Is the ground state in a magnetic field rotationally symmetric?

(a) A particle in the plane has H = −∇² − BL + B²r²/4 + v, with L its angular momentum, B = 3 and v = 4r⁴ + 16/r². Let E(m) be its lowest energy with L = m. Without a field the ground state has m = 0. Prove or refute that it still has.
(b) As in (a), with B = 6.
(c) As in (a), with B = 10.

Bounds are rounded outwards (lower ones down, upper ones up). Differences and percentages come from the rounded numbers as printed.

(a) For ψ = rᵐe^(imθ)f(r) with m ≥ 0, f is a radial function in 2m + 2 dimensions with V = v + B²r²/4 − mB, and E(−m) = E(m) + 2mB.

For m = 2, V = 4r⁴ + 9r²/4 − 6 + 16/r². Take f = φ = r⁴ e^(−5r²/2), so that f′/φ = 4/r − 5r. Averaging over the normalized φ², ⟨rⁿ⁺²⟩/⟨rⁿ⟩ = (n + 14)/10, so ⟨1/r²⟩ = 5/6, ⟨r²⟩ = 7/5 and ⟨r⁴⟩ = 56/25. Then
  kinetic = ⟨25r² − 40 + 16/r²⟩ = 35 − 40 + 40/3 = 25/3
  potential = ⟨4r⁴ + 9r²/4 − 6 + 16/r²⟩ = 224/25 + 63/20 − 6 + 40/3 = 5833/300
and E(2) ≤ 25/3 + 5833/300 = 8333/300 < 27.78.

For m = 0, V = 4r⁴ + 9r²/4 + 16/r². For real W(r), integrating ‖ψ′ + Wψ‖² by parts gives H = A†A + U, with A = d/dr + W and U = V + div W − W², where div W = W′ + W/r (it is enough to treat ψ that vanish near r = 0). As A†A ≥ 0, E(0) ≥ inf U, and a number lies under U if the difference can be written with no negative term. With W = br + a, U = 4r⁴ + (9/4 − b²)r² − 2abr + 2b − a² + a/r + 16/r², and inf U is largest near a = −7.99 and b = 7.72. For W = 15r/2 − 31/4,
  div W = 15 − 31/(4r) and W² = 225r²/4 − 465r/4 + 961/16
  U = 4r⁴ − 54r² + 465r/4 − 721/16 − 31/(4r) + 16/r²
  r²(U − 471/16) = 4r⁶ − 54r⁴ + 465r³/4 − 149r²/2 − 31r/4 + 16 = (r − 1)²[(r − 3/2)²(4r² + 20r + 7) + 2r² + r/4 + 1/4] ≥ 0
so E(0) ≥ 471/16 > 29.43.

So the claim is false. Uncertified, the levels for m = 0 to 4 are 30.152, 28.066, 27.689, 28.746 and 30.936. The proved E(0) − E(2) ≥ 29.43 − 27.78 = 1.65 is 67% of the numerical difference.

(b) For m = 4, V = 4r⁴ + 9r² − 24 + 16/r². Take f = φ = r² e^(−5r²/2), so that f′/φ = 2/r − 5r. Averaging over the normalized φ², ⟨rⁿ⁺²⟩/⟨rⁿ⟩ = (n + 14)/10, so ⟨1/r²⟩ = 5/6, ⟨r²⟩ = 7/5 and ⟨r⁴⟩ = 56/25. Then
  kinetic = ⟨25r² − 20 + 4/r²⟩ = 35 − 20 + 10/3 = 55/3
  potential = ⟨4r⁴ + 9r² − 24 + 16/r²⟩ = 224/25 + 63/5 − 24 + 40/3 = 817/75
and E(4) ≤ 55/3 + 817/75 = 2192/75 < 29.23.

For m = 0, V = 4r⁴ + 9r² + 16/r². With W = ar², U = (4 − a²)r⁴ + 9r² + 3ar + 16/r², and inf U is largest near a = 1.44. For W = r²,
  div W = 3r and W² = r⁴
  U = 3r⁴ + 9r² + 3r + 16/r²
  r²(U − 92/3) = 3r⁶ + 9r⁴ + 3r³ − 92r²/3 + 16 = (r − 1)²(3r⁴ + 17r³/3 + 52r²/3 + 32r + 16) + r⁵/3 ≥ 0
so E(0) ≥ 92/3 > 30.66.

So the claim is false. Uncertified, the levels for m = 0 to 5 are 38.363, 33.435, 30.500, 29.209, 29.188 and 30.133. The proved E(0) − E(4) ≥ 30.66 − 29.23 = 1.43 is 16% of the numerical difference.

(c) For m = 5, V = 4r⁴ + 25r² − 50 + 16/r². Take f = φ = r³ e^(−7r²/2), so that f′/φ = 3/r − 7r. Averaging over the normalized φ², ⟨rⁿ⁺²⟩/⟨rⁿ⟩ = (n + 18)/14, so ⟨1/r²⟩ = 7/8, ⟨r²⟩ = 9/7 and ⟨r⁴⟩ = 90/49. Then
  kinetic = ⟨49r² − 42 + 9/r²⟩ = 63 − 42 + 63/8 = 231/8
  potential = ⟨4r⁴ + 25r² − 50 + 16/r²⟩ = 360/49 + 225/7 − 50 + 14 = 171/49
and E(5) ≤ 231/8 + 171/49 = 12687/392 < 32.37.

For m = 0, V = 4r⁴ + 25r² + 16/r². With W = ar², U = (4 − a²)r⁴ + 25r² + 3ar + 16/r², and inf U is largest near a = 2.00. For W = 2r²,
  div W = 6r and W² = 4r⁴
  U = 25r² + 6r + 16/r²
  r²(U − 380/9) = 25r⁴ + 6r³ − 380r²/9 + 16 = (r − 5/6)²(25r² + 143r/3 + 715/36) + 2861/1296 ≥ 0
so E(0) ≥ 380/9 > 42.22.

So the claim is false. Uncertified, the levels for m = 0 to 5 are 54.101, 45.508, 39.516, 35.627, 33.312 and 32.148. The proved E(0) − E(5) ≥ 42.22 − 32.37 = 9.85 is 45% of the numerical difference.